A two-dimensional donor in a disc with a magnetic field and a flux line: hypervirial bounds

In effective atomic units, H = ½(−i∇ + A)² − 1/r acts in the 2D continuum region r < 3, with ψ = 0 at r = 3. The vector potential A_φ = ½r + 0.25/r describes a uniform field B = 1 and a line of 0.25 flux quanta at the centre. States go as e^(imφ). The wave function is regular at r = 0. Use moments of the density to locate E, the lowest level with m = 1, and its force on the wall at r = R = 3, meaning −∂E/∂R at fixed potential. Levels are counted within that sector.

Bounds, including intermediate ones, are rounded outwards (lower ones down, upper ones up), and the e at which the search starts is rounded down. Gaps come from the printed numbers.

Here ½(m/r + A_φ)² = 0.78125/r² + 0.625 + 0.125r², so the kinetic energy has angular momentum 5/4. With r = 3x and e = 18E, u = √r × (radial function) obeys −u″ + Qu = eu, where Q = (21/16)/x² − 6/x + 45/4 + (81/4)x². Let ∫u² dx = 1 and w = u′(1)². For g(0) = 0, the commutator with g∂ + ∂g gives ⟨Dg⟩ = g(1)w, where Dg = ½g‴ + 2(e − Q)g′ − Q′g. So
  g = x: w = 2e + 6⟨1/x⟩ − 45/2 − 81⟨x²⟩
  g = x²: w = 4e⟨x⟩ − (21/8)⟨1/x⟩ + 18 − 45⟨x⟩ − (243/2)⟨x³⟩
  g = x³: w = 6e⟨x²⟩ − 9/4 + 30⟨x⟩ − (135/2)⟨x²⟩ − 162⟨x⁴⟩
  g = x⁴: w = 8e⟨x³⟩ + (33/8)⟨x⟩ + 42⟨x²⟩ − 90⟨x³⟩ − (405/2)⟨x⁵⟩
  g = x⁵: w = 10e⟨x⁴⟩ + (39/2)⟨x²⟩ + 54⟨x³⟩ − (225/2)⟨x⁴⟩ − 243⟨x⁶⟩
  g = x⁶: w = 12e⟨x⁵⟩ + (375/8)⟨x³⟩ + 66⟨x⁴⟩ − 135⟨x⁵⟩ − (567/2)⟨x⁷⟩
  g = x⁷: w = 14e⟨x⁶⟩ + (357/4)⟨x⁴⟩ + 78⟨x⁵⟩ − (315/2)⟨x⁶⟩ − 324⟨x⁸⟩
  g = x⁸: w = 16e⟨x⁷⟩ + (1197/8)⟨x⁵⟩ + 90⟨x⁶⟩ − 180⟨x⁷⟩ − (729/2)⟨x⁹⟩
If Dg > 0 inside and g(1) ≤ 0, the two sides have opposite signs, so no level has that e. Dg is linear in e, so checking two energies excludes all between. The windows below are placed knowing the levels, from local-energy bounds.

The terms 0.625 + 0.125r² are at least 0.625. Removing the wall at r = 3 lowers every level, to the Coulomb level n = 5/4 + 1/2 = 7/4, so E ≥ −1²/(2·1.75²) + 0.625 ≥ 0.4617. The search therefore starts at e = 8.

g = 9x − 27x² + 16x³ has g(1) = −2 and
  x·Dg = e(18x − 108x² + 96x³) + 999/8 − (1449/2)x + 1695x² − 1809x³ + (6561/2)x⁴ − 2592x⁵.
At e = 8 that is 999/8 − (1161/2)x + 831x² − 1041x³ + (6561/2)x⁴ − 2592x⁵, which stays above 14 on 0 < x < 1, coming closest near x = 0.36.
At e = 12 that is 999/8 − (1017/2)x + 399x² − 657x³ + (6561/2)x⁴ − 2592x⁵, which stays above 0.7 on 0 < x < 1, coming closest near x = 0.40.
This excludes 8 ≤ e ≤ 12.

g = x + 2x² − 32x³ + 73x⁴ − 65x⁵ + 21x⁶ has g(1) = 0 and
  x·Dg = e(2x + 8x² − 192x³ + 584x⁴ − 650x⁵ + 252x⁶) + 3/4 + (171/2)x − (5991/8)x² + (7755/2)x³ − (74709/8)x⁴ + (27765/2)x⁵ − (35235/2)x⁶ + 15795x⁷ − (11907/2)x⁸.
At e = 12 that is 3/4 + (219/2)x − (5223/8)x² + (3147/2)x³ − (18645/8)x⁴ + (12165/2)x⁵ − (29187/2)x⁶ + 15795x⁷ − (11907/2)x⁸, which stays above 0.28 on 0 < x < 1, coming closest near x = 0.73.
At e = 18 that is 3/4 + (243/2)x − (4839/8)x² + (843/2)x³ + (9387/8)x⁴ + (4365/2)x⁵ − (26163/2)x⁶ + 15795x⁷ − (11907/2)x⁸, which stays above 0.12 on 0 < x < 1, coming closest near x = 0.45.
This excludes 12 ≤ e ≤ 18.

g = x − 209x³ + 1220x⁴ − 2779x⁵ + 3089x⁶ − 1685x⁷ + 363x⁸ has g(1) = 0 and
  x·Dg = e(2x − 1254x³ + 9760x⁴ − 27790x⁵ + 37068x⁶ − 23590x⁷ + 5808x⁸) + 6 + (1791/4)x − (2475/2)x² + 11076x³ − (920553/8)x⁴ + (1599933/4)x⁵ − (5929449/8)x⁶ + (1946709/2)x⁷ − (1882143/2)x⁸ + 545940x⁹ − (264627/2)x¹⁰.
At e = 31 that is 6 + (2039/4)x − (2475/2)x² − 27798x³ + (1499927/8)x⁴ − (1846027/4)x⁵ + (3263415/8)x⁶ + (484129/2)x⁷ − (1522047/2)x⁸ + 545940x⁹ − (264627/2)x¹⁰, which stays above 0.46 on 0 < x < 1, coming closest near x = 0.56.
At e = 38 that is 6 + (2095/4)x − (2475/2)x² − 36576x³ + (2046487/8)x⁴ − (2624147/4)x⁵ + (5339223/8)x⁶ + (153869/2)x⁷ − (1440735/2)x⁸ + 545940x⁹ − (264627/2)x¹⁰, which stays above 0.63 on 0 < x < 1, coming closest near x = 0.68.
This excludes 31 ≤ e ≤ 38.

Local-energy bounds show that the lowest level is the only one between e = 18 and 31, with the next Δ ≈ 35.1 higher. For each degree of g, linear programs extend chains of excluded windows inwards from those two values until the steps become small, each aimed part of the way to the known level and checked exactly. On what is left, any g with g(1) = 1 puts w between the extremes of Dg.
degree | new windows | e ≥ | e ≤ | gap/Δ | w ≥ | w ≤ | seconds
4 | 0 | 18 | 31 | 0.37 | 0 | 29 | 0.06
6 | 2 | 18 | 31 | 0.37 | 7 | 28 | 0.1
8 | 11 | 21.6 | 22.9 | 0.037 | 12.9 | 14.7 | 0.3
10 | 15 | 22.22 | 22.34 | 0.0034 | 13.76 | 13.92 | 0.5
12 | 12 | 22.258 | 22.274 | 4.6e-4 | 13.809 | 13.833 | 0.5
14 | 14 | 22.26649 | 22.26713 | 1.8e-5 | 13.82181 | 13.82263 | 0.7
The best of these give 1.237027 ≤ E ≤ 1.237063, and the force w/(2R³) = w/54 lies between 0.255959 and 0.255975.

The eigenfunction has e ≈ 22.27, ⟨1/x⟩ ≈ 2.332, ⟨x⟩ ≈ 0.4965 and ⟨x²⟩ ≈ 0.2741 (uncertified), so the first relation reads w ≈ 44.54 + 13.99 − 22.50 − 22.20 ≈ 13.8.